Building Bazley's bound for ¹Σ⁺, ³Σ⁺ and ³Π in BHeH⁶⁺ (line, R = 1.5 bohr)

Two electrons move in the continuum around fixed nuclei: B, He and H lie on a line in that order, with spacing R, where R = 1.5. In atomic units Ĥ = h₁ + h₂ + 1/r₁₂, with h = −∇²/2 − 5/r_B − 2/r_He − 1/r_H. Energies omit the nuclear repulsion, 2/1.5 + 10/1.5 + 5/3 ≈ 9.667. The point group is C∞v, of whose rotations about the z axis only multiples of 45° are used to sort the states. In each of the sectors ¹Σ⁺ (totally symmetric), ³Σ⁺ and ³Π (transforming like x), the levels are E₀ ≤ E₁ ≤ …, with each multiplet counted once. Which configurations carry the lower bound on E₀?

Bounds are rounded outwards (lower ones down, upper ones up). Gaps and percentages come from the printed numbers.

The states of h below −2.02 are counted by the eigenvalues above 1 of its Birman–Schwinger kernel. Expanding that in 1518 Sturmians, with a bound on the rest, shows that eigenvalue number 19 is at most 0.962, so there are only 18: 8×σ + 4×π + δ. Gaussian orbitals |i⟩ approximate those, and 4×σ + 2×π more, marked °, allow for correlation. Bounds on their residuals prove h ≥ Σ eᵢ|i⟩⟨i| − 2.02(1 − P), where P projects on all 26. These are the main ones used below, with their radius about the centre of charge, their mean inverse distance from each kind of centre (which shows where they sit) and their e:

orbital | √⟨r²⟩ | ⟨1/r_B⟩ | ⟨1/r_He⟩ | ⟨1/r_H⟩ | e
1σ | 0.820 | 5.00 | 0.67 | 0.33 | −14.178
2σ | 0.902 | 0.92 | 1.91 | 0.56 | −6.172
1π | 1.20 | 1.26 | 0.67 | 0.35 | −4.719
3σ | 1.62 | 1.30 | 0.49 | 0.29 | −4.353
4σ | 1.3 | 1.07 | 1.27 | 0.63 | −4.256
2π | 1.6 | 0.69 | 0.81 | 0.49 | −3.174
6σ | 2.2 | 0.61 | 0.60 | 0.78 | −2.611
3π | 2.4 | 0.61 | 0.44 | 0.29 | −2.437
7σ | 2.9 | 0.62 | 0.33 | 0.23 | −2.233
4π | 2.4 | 0.50 | 0.53 | 0.54 | −2.102
9σ° | 1.5 | 0.86 | 2.25 | 0.55 | −1.313
5π° | 1.4 | 1.68 | 0.78 | 0.37 | −1.043
10σ° | 1.7 | 1.40 | 1.48 | 0.47 | −0.717
6π° | 1.6 | 1.77 | 0.63 | 0.33 | −0.706
11σ° | 1.3 | 1.91 | 1.81 | 0.43 | 0.084
12σ° | 1.4 | 4.81 | 0.74 | 0.35 | 0.384

Without repulsion a configuration has its bare energy, the sum of its e. A state with an electron outside P is only known to lie above −14.178 − 2.02 = −16.198, a ceiling on every bound from these orbitals. Bazley's projection restores part of the repulsion: by Cauchy–Schwarz, 1/r₁₂ is at least the operator that is (Q r₁₂ Q)⁻¹ on a set Q of configurations and 0 elsewhere, so that replacement lowers every level. A bound is set either by an eigenvalue of the matrix inside Q or by something left outside. Q starts from the lowest configuration. Each later step adds the lowest one outside if that holds the bound down, and otherwise the one that gains most at that step. The first few give a certificate: with their bare energies D on a diagonal and a rounded matrix M ≥ Q r₁₂ Q, completing squares in D + M⁻¹ − x leaves as many negative ones as there are eigenvalues below x. That is done with the exact M⁻¹ and shown rounded, without terms under 0.0005, and rounding M and x can leave it a little below the table's row for the same configurations. The conclusions use each table's last row, and not these short certificates.

¹Σ⁺ has 12·13/2 (σ⊗σ) + 6·7/2 (π⊗π) + 1·2/2 (δ⊗δ) = 100 configurations. From above, 128 correlated Gaussians give −25.3756, which leaves 2.9804 to recover from bare (1σ)².

added to Q | its bare energy | bound set by | E₀ ≥ | recovered
(1σ)² | −14.178 − 14.178 = −28.356 | Q's matrix | −26.072 | 76.6%
1σ 12σ° | −14.178 + 0.384 = −13.794 | Q's matrix | −26.015 | 78.5%
1σ 3σ | −14.178 − 4.353 = −18.531 | Q's matrix | −25.951 | 80.7%
1σ 7σ | −14.178 − 2.233 = −16.411 | Q's matrix | −25.912 | 82.0%
1σ 4σ | −14.178 − 4.256 = −18.434 | Q's matrix | −25.889 | 82.8%
1σ 6σ | −14.178 − 2.611 = −16.789 | Q's matrix | −25.864 | 83.6%
1σ 2σ | −14.178 − 6.172 = −20.350 | Q's matrix | −25.831 | 84.7%
all 100 |  | Q's matrix | −25.677 | 89.9%

For the first three, with x = −25.959:

rows of M | rows of M⁻¹, to four decimals | diagonal of D + M⁻¹ − x
0.439  −0.100  −0.100 | 2.4146  0.3322  0.2679 | 0.0176
−0.100  0.860  −0.165 | 0.3322  1.2427  0.2154 | 13.4077
−0.100  −0.165  1.106 | 0.2679  0.2154  0.9605 | 8.3885

The quadratic form is about 13.408(v₂ + 0.025v₁ + 0.016v₃)² + 8.385(v₃ + 0.031v₁)² + 0.0011v₁². Outside Q nothing is below 1σ 2σ at −20.350, so E₀ ≥ −25.959, against the table's −25.951.

³Σ⁺ has 12·11/2 (σ⊗σ) + 6·5/2 (π⊗π) = 81 configurations. From above, 256 correlated Gaussians give −19.5425, which leaves 0.8075 to recover from bare 1σ 2σ.

added to Q | its bare energy | bound set by | E₀ ≥ | recovered
1σ 2σ | −14.178 − 6.172 = −20.350 | Q's matrix | −19.625 | 89.8%
1σ 4σ | −14.178 − 4.256 = −18.434 | Q's matrix | −19.595 | 93.5%
1σ 6σ | −14.178 − 2.611 = −16.789 | Q's matrix | −19.589 | 94.2%
1σ 10σ° | −14.178 − 0.717 = −14.895 | Q's matrix | −19.585 | 94.7%
2σ 3σ | −6.172 − 4.353 = −10.525 | Q's matrix | −19.583 | 95.0%
2σ 11σ° | −6.172 + 0.084 = −6.088 | Q's matrix | −19.580 | 95.4%
1σ 9σ° | −14.178 − 1.313 = −15.491 | Q's matrix | −19.577 | 95.7%
all 81 |  | Q's matrix | −19.556 | 98.3%

For the first three, with x = −19.59:

rows of M | rows of M⁻¹, to four decimals | diagonal of D + M⁻¹ − x
1.378  −0.353  −0.123 | 0.7837  0.2022  0.0694 | 0.0237
−0.353  1.489  −0.353 | 0.2022  0.7479  0.1195 | 1.9039
−0.123  −0.353  2.418 | 0.0694  0.1195  0.4345 | 3.2355

The quadratic form is about 3.236(v₃ + 0.021v₁ + 0.037v₂)² + 1.899(v₂ + 0.105v₁)² + 0.0012v₁². Outside Q nothing is below 1σ 3σ at −18.531, so E₀ ≥ −19.59, against the table's −19.589.

³Π has 12·6 (σ⊗π) + 6·1 (π⊗δ) = 78 configurations. From above, 256 correlated Gaussians give −17.8223, which leaves 1.0747 to recover from bare 1σ 1π.

added to Q | its bare energy | bound set by | E₀ ≥ | recovered
1σ 1π | −14.178 − 4.719 = −18.897 | Q's matrix | −17.955 | 87.7%
1σ 3π | −14.178 − 2.437 = −16.615 | Q's matrix | −17.935 | 89.5%
1σ 6π° | −14.178 − 0.706 = −14.884 | Q's matrix | −17.909 | 91.9%
1σ 2π | −14.178 − 3.174 = −17.352 | Q's matrix | −17.897 | 93.0%
1π 3σ | −4.719 − 4.353 = −9.072 | Q's matrix | −17.892 | 93.5%
1σ 5π° | −14.178 − 1.043 = −15.221 | Q's matrix | −17.887 | 94.0%
1σ 4π | −14.178 − 2.102 = −16.280 | Q's matrix | −17.882 | 94.4%
all 78 |  | Q's matrix | −17.854 | 97.1%

For the first three, with x = −17.911:

rows of M | rows of M⁻¹, to four decimals | diagonal of D + M⁻¹ − x
1.062  −0.253  −0.150 | 1.0115  0.1718  0.2052 | 0.0255
−0.253  2.147  −0.550 | 0.1718  0.5569  0.2767 | 1.8529
−0.150  −0.550  1.200 | 0.2052  0.2767  0.9858 | 4.0128

The quadratic form is about 4.013(v₃ + 0.051v₁ + 0.069v₂)² + 1.834(v₂ + 0.086v₁)² + 0.0015v₁². Outside Q nothing is below 1σ 2π at −17.352, so E₀ ≥ −17.911, against the table's −17.909.

Taking out of the full Q every configuration with an orbital of one symmetry lowers the bounds by:

orbitals | ¹Σ⁺ | ³Σ⁺ | ³Π
σ | 2.679 (to bare (1σ)²) | 0.794 (to bare 1σ 2σ) | 1.043 (to bare 1σ 1π)
π | 0.057 | 0.004 | 1.043 (to bare 1σ 1π)
δ | under 0.001 | unused | 0.002

The full bounds took 15 s. In the vector that attains each (uncertified), the slack comes from the projected repulsion and from replacing h by e. Those two parts reach from the unrounded bound up to that vector's own true energy, and so need not add up to the gap to the Gaussians' upper bound. That gap is also given relative to the ionization energy (the ion's ground energy, from a separate trial function, less this level's upper bound: −14.170 + 25.375 = 11.205 for ¹Σ⁺, −14.170 + 19.542 = 5.372 for ³Σ⁺, −14.170 + 17.822 = 3.652 for ³Π).

sector | leading weights | true − projected repulsion | ⟨h₁ + h₂⟩ − bare | gap
¹Σ⁺ | (1σ)² 0.993, 1σ 3σ 0.0019, 1σ 12σ° 0.0016 | 2.8932 − 2.5989 = 0.2943 | 0.0301 | 0.3014 (2.7%)
³Σ⁺ | 1σ 2σ 0.984, 1σ 4σ 0.013, 1σ 6σ 0.00069 | 0.7642 − 0.7603 = 0.0039 | 0.0106 | 0.0135 (0.25%)
³Π | 1σ 1π 0.968, 1σ 2π 0.018, 1σ 3π 0.0084 | 0.9991 − 0.9772 = 0.0219 | 0.0227 | 0.0317 (0.87%)